Counting pairs by their shells: a lower bound on the ground-state energy of Po⁴⁹⁺

In Po⁴⁹⁺, 35 electrons move around a fixed nucleus of charge Z = 84. In atomic units their nonrelativistic Hamiltonian is H = Σ h_i + Σ 1/r_ij, with h = −½∇² − Z/r and the second sum over the 595 pairs. We bound the ground-state energy E in the continuum, by reducing H to a function of how many electrons are in each hydrogenic shell. Working is shown rounded, but the final bounds have been verified in exact and interval arithmetic. Bounds on E are rounded outwards, and the windows between them come from the printed numbers. Some other working uses unrounded values, so its last digits may not match, and a number printed as zero may only be small.

The shells K, L, M, N, O, … of h have n = 1, 2, 3, 4, 5, …, levels −3528/n², and room for 2n² electrons. An electron in the continuum has h ≥ 0, so it does no better than one in a high shell. Without any repulsion the lowest occupation is K²L⁸M¹⁸N⁷, with the energy −3528(2 + 8/4 + 18/9 + 7/16) = −22712. From above, the hydrogenic state 1s² 2s² 2p⁶ 3s² 3p⁶ 3d¹⁰ 4s² 4p⁵ ²P° adds a repulsion of 4072. Its orbitals do better with the separate charges 83.6 for 1s, 81.7 for 2s, 79.9 for 2p, 78.1 for 3s, 75.1 for 3p, 69.4 for 3d, 72.2 for 4s and 68.9 for 4p, made orthogonal in order of n, and give E ≤ −18927.

A constant repulsion for each type of pair
Name a pair's type A by its two shells, and let Π_A project on the antisymmetric pair states of that type. Let r_A be the largest eigenvalue of r₁₂ within A, and c_AB the norm of its block between A and B. If a state has parts a and b of those types, then with any positive weights y, 2|a||b| ≤ (y_B/y_A)|a|² + (y_A/y_B)|b|². So on any chosen set of types, the matrix of r₁₂ is at most Σ d_A Π_A, with d_A = r_A + Σ c_AB y_B/y_A summed over the other chosen types. Bazley's inequality says that 1/r₁₂ is at least the inverse of that matrix. So 1/r₁₂ ≥ Σ Π_A/d_A, and pairs of the other types keep no repulsion. Then E is at least the lowest energy of any occupation of the shells. Electrons beyond the shells of those types do best to fill the next shells in order, so we consider only occupations in which they do. Each type that we add raises the d of the others.

We quote r and c for Z = 1, rounded up, so that a pair's repulsion is Z/d. Roughly, r² is the sum of the two shells' mean square radii, and the root mean square radius of an s orbital is n√((5n² + 1)/2), or 1.73 for K, 6.48 for L, 14.4 for M, 25.5 for N and 39.7 for O. If only one occupation mattered, with p_A pairs of type A, the best y_A would be proportional to √p_A/d_A. For each try we optimize the weights against all occupations, to two digits and between 0.000001 and 1.

To choose which types to try at each step, we take the four lowest occupations, less any that lie above the lowest by more than 3% of the window between our two bounds. We rank the types that keep no repulsion in them by their total number of pairs divided by √(n⁴ + n′⁴), a rough measure of r for the shells n and n′. We try adding each of the top three, and the top two together, as far as there are that many. We stop when nothing is left to try, or when every try gains under 0.6% of the window (1.2% if it adds two types).

Start
Take the types that occur in K²L⁸M¹⁸N⁷.
type | r | c to the types above | y
KK | 2.19 | – | 0.37
KL | 6.27 | 0.64 | 0.8
LL | 9.71 | 0.25, 0.88 | 0.5
KM | 13.62 | 0.27, 1.82, 0.41 | 0.57
LM | 16.81 | 0.16, 0.42, 2.49, 0.71 | 1
MM | 23.32 | 0.05, 0.16, 1.26, 0.40, 2.76 | 0.71
KN | 24.07 | 0.17, 0.77, 0.20, 3.78, 0.36, 0.16 | 0.14
LN | 26.99 | 0.10, 0.24, 1.05, 0.44, 3.80, 1.84, 0.73 | 0.25
MN | 33.43 | 0.05, 0.12, 0.78, 0.21, 1.65, 5.37, 0.30, 2.25 | 0.42
NN | 42.95 | 0.02, 0.05, 0.26, 0.11, 0.64, 3.13, 0.25, 1.17, 5.63 | 0.066
The lowest occupation is K²L⁸M¹⁸N⁷, at −22712 + 84(1/5.05 + 16/9.36 + 28/19.81 + 36/19.74 + 144/22.55 + 153/32.77 + 14/50.73 + 56/55.93 + 126/50.25 + 21/130.75) = −21019. Next come K²L⁸M¹⁸N⁶O at −20989 and K²L⁸M¹⁸N⁵O² at −20958. In K²L⁸M¹⁸N⁷ the couplings cost most for LM, whose d is 16.81 + (0.16·0.37 + 0.42·0.8 + 2.49·0.5 + 0.71·0.57 + 2.76·0.71 + 0.36·0.14 + 3.80·0.25 + 1.65·0.42 + 0.64·0.066)/1 = 22.55.

Step 1
In K²L⁸M¹⁸N⁶O, the pairs that keep no repulsion are 2 KO, 8 LO, 18 MO and 6 NO.

When both of a type's shells are full, each of its pair states is occupied exactly once, so the mean eigenvalue of r₁₂ can replace the largest. That follows from keeping the block of r₁₂ as a matrix and using the convexity of 1/x. The means are 5.55 for KL, 7.72 for LL, 11.62 for KM, 12.74 for LM and 16.51 for MM.

Some couplings are forbidden by the Pauli principle. In K²L⁸M¹⁸N⁷, a pair of type NN can't become MN. A pair's set of types may depend on the other electrons' shells, since those commute with everything that acts on the pair. So we can leave out any type for which they leave no room, and its coupling with it. An outer type then pays nothing for its coupling to a full inner shell, so the weights should fall steeply outwards, until an occupation with an inner hole comes down level with the lowest.
try | r | lowest occupations, within 4 | gain
add LO | 40.34 | K²L⁸M¹⁸N⁷ | 0
add MO | 46.49 | K²L⁸M¹⁸N⁷ | 0
add NO | 56.08 | K²L⁸M¹⁸N⁷ | 0
add LO and MO | 40.34 and 46.49 | K²L⁸M¹⁸N⁷ | 0
use the means | – | K²L⁸M¹⁷N⁸ | 157
drop the forbidden couplings | – | K²L⁸M¹⁷N⁸ and K²L⁷M¹⁸N⁸ | 633
So we drop the forbidden couplings. The weights become 1 for KK, 0.027 for KL, 0.00011 for LL, 0.0039 for KM, 0.000044 for LM, 0.0000086 for MM, 0.00099 for KN, 0.000013 for LN, 0.0000049 for MN and 0.000001 for NN. The lowest occupation is K²L⁸M¹⁷N⁸, at −22540 + 84(1/2.19 + 16/6.56 + 28/10.87 + 34/14.58 + 136/18.67 + 136/26.74 + 16/38.96 + 64/40.79 + 136/44.00 + 28/70.54) = −20386. Next come K²L⁷M¹⁸N⁸ at −20386 and K²L⁷M¹⁷N⁹ at −20374. In K²L⁸M¹⁷N⁸ the couplings cost most for MN, whose d is 33.43 + (5.37·0.0000086 + 5.63·0.000001)/0.0000049 = 44.00.

Step 2
In K²L⁸M¹⁷N⁷O, the pairs that keep no repulsion are 2 KO, 8 LO, 17 MO and 7 NO.
try | r | lowest occupations, within 4 | gain
add LO | 40.34 | K²L⁸M¹⁷N⁸ and K²L⁷M¹⁸N⁸ | 0
add MO | 46.49 | K²L⁸M¹⁷N⁸ and K²L⁷M¹⁸N⁸ | −1
add NO | 56.08 | K²L⁸M¹⁷N⁸ and K²L⁷M¹⁸N⁸ | −1
add LO and MO | 40.34 and 46.49 | K²L⁷M¹⁸N⁸ and K²L⁸M¹⁷N⁸ | −1
use the means | – | K²L⁷M¹⁷N⁹ and K²L⁸M¹⁷N⁸ | 63
A negative gain comes only from our limits on the weights, since a new type with y → 0 would cost nothing. So we use the means. The weights become 1 for KK, 0.02 for KL, 0.000077 for LL, 0.0034 for KM, 0.000027 for LM, 0.0000075 for MM, 0.00098 for KN, 0.0000087 for LN, 0.0000045 for MN and 0.000001 for NN. The lowest occupation is K²L⁷M¹⁷N⁹, at −21878 + 84(1/2.20 + 14/6.62 + 21/10.75 + 34/25.42 + 119/26.20 + 136/39.03 + 18/52.92 + 63/49.37 + 153/57.88 + 36/95.74) = −20323. Next come K²L⁸M¹⁷N⁸ at −20323 and K²L⁸M¹⁷N⁷O at −20306. In K²L⁷M¹⁷N⁹ the couplings cost most for LM, whose d is 16.81 + (2.49·0.000077 + 2.76·0.0000075 + 3.80·0.0000087 + 1.65·0.0000045 + 0.64·0.000001)/0.000027 = 26.20.

Step 3
In K²L⁸M¹⁷N⁷O, the pairs that keep no repulsion are 2 KO, 8 LO, 17 MO and 7 NO.
try | r | lowest occupations, within 4 | gain
add LO | 40.34 | K²L⁸M¹⁷N⁸ and K²L⁷M¹⁷N⁹ | −1
add MO | 46.49 | K²L⁸M¹⁷N⁸ and K²L⁷M¹⁷N⁹ | −1
add NO | 56.08 | K²L⁸M¹⁷N⁸ and K²L⁷M¹⁷N⁹ | −1
add LO and MO | 40.34 and 46.49 | K²L⁸M¹⁷N⁸ and K²L⁷M¹⁷N⁹ | −1
Nothing here helps, so we stop.

The proof
These are the types that we have chosen.
type | r | c to the types above | y
KK | 2.19 | – | 1
KL | 6.27 | 0.64 | 0.02
LL | 9.71 | 0.25, 0.88 | 0.000077
KM | 13.62 | 0.27, 1.82, 0.41 | 0.0034
LM | 16.81 | 0.16, 0.42, 2.49, 0.71 | 0.000027
MM | 23.32 | 0.05, 0.16, 1.26, 0.40, 2.76 | 0.0000075
KN | 24.07 | 0.17, 0.77, 0.20, 3.78, 0.36, 0.16 | 0.00098
LN | 26.99 | 0.10, 0.24, 1.05, 0.44, 3.80, 1.84, 0.73 | 0.0000087
MN | 33.43 | 0.05, 0.12, 0.78, 0.21, 1.65, 5.37, 0.30, 2.25 | 0.0000045
NN | 42.95 | 0.02, 0.05, 0.26, 0.11, 0.64, 3.13, 0.25, 1.17, 5.63 | 0.000001
There are finitely many occupations to compare, and K²L⁷M¹⁷N⁹ is the lowest of them all. So −20323 ≤ E ≤ −18927, a window of 1396.

Where the repulsion went
The hydrogenic state's repulsion is 4072. Replacing ⟨1/r₁₂⟩ by 1/⟨r₁₂⟩ in each of its pair states leaves 3307. Using one distance for each type leaves 3154. Paying for the couplings leaves 2871. The occupation K²L⁷M¹⁷N⁹ then lies another 482 below K²L⁸M¹⁸N⁷.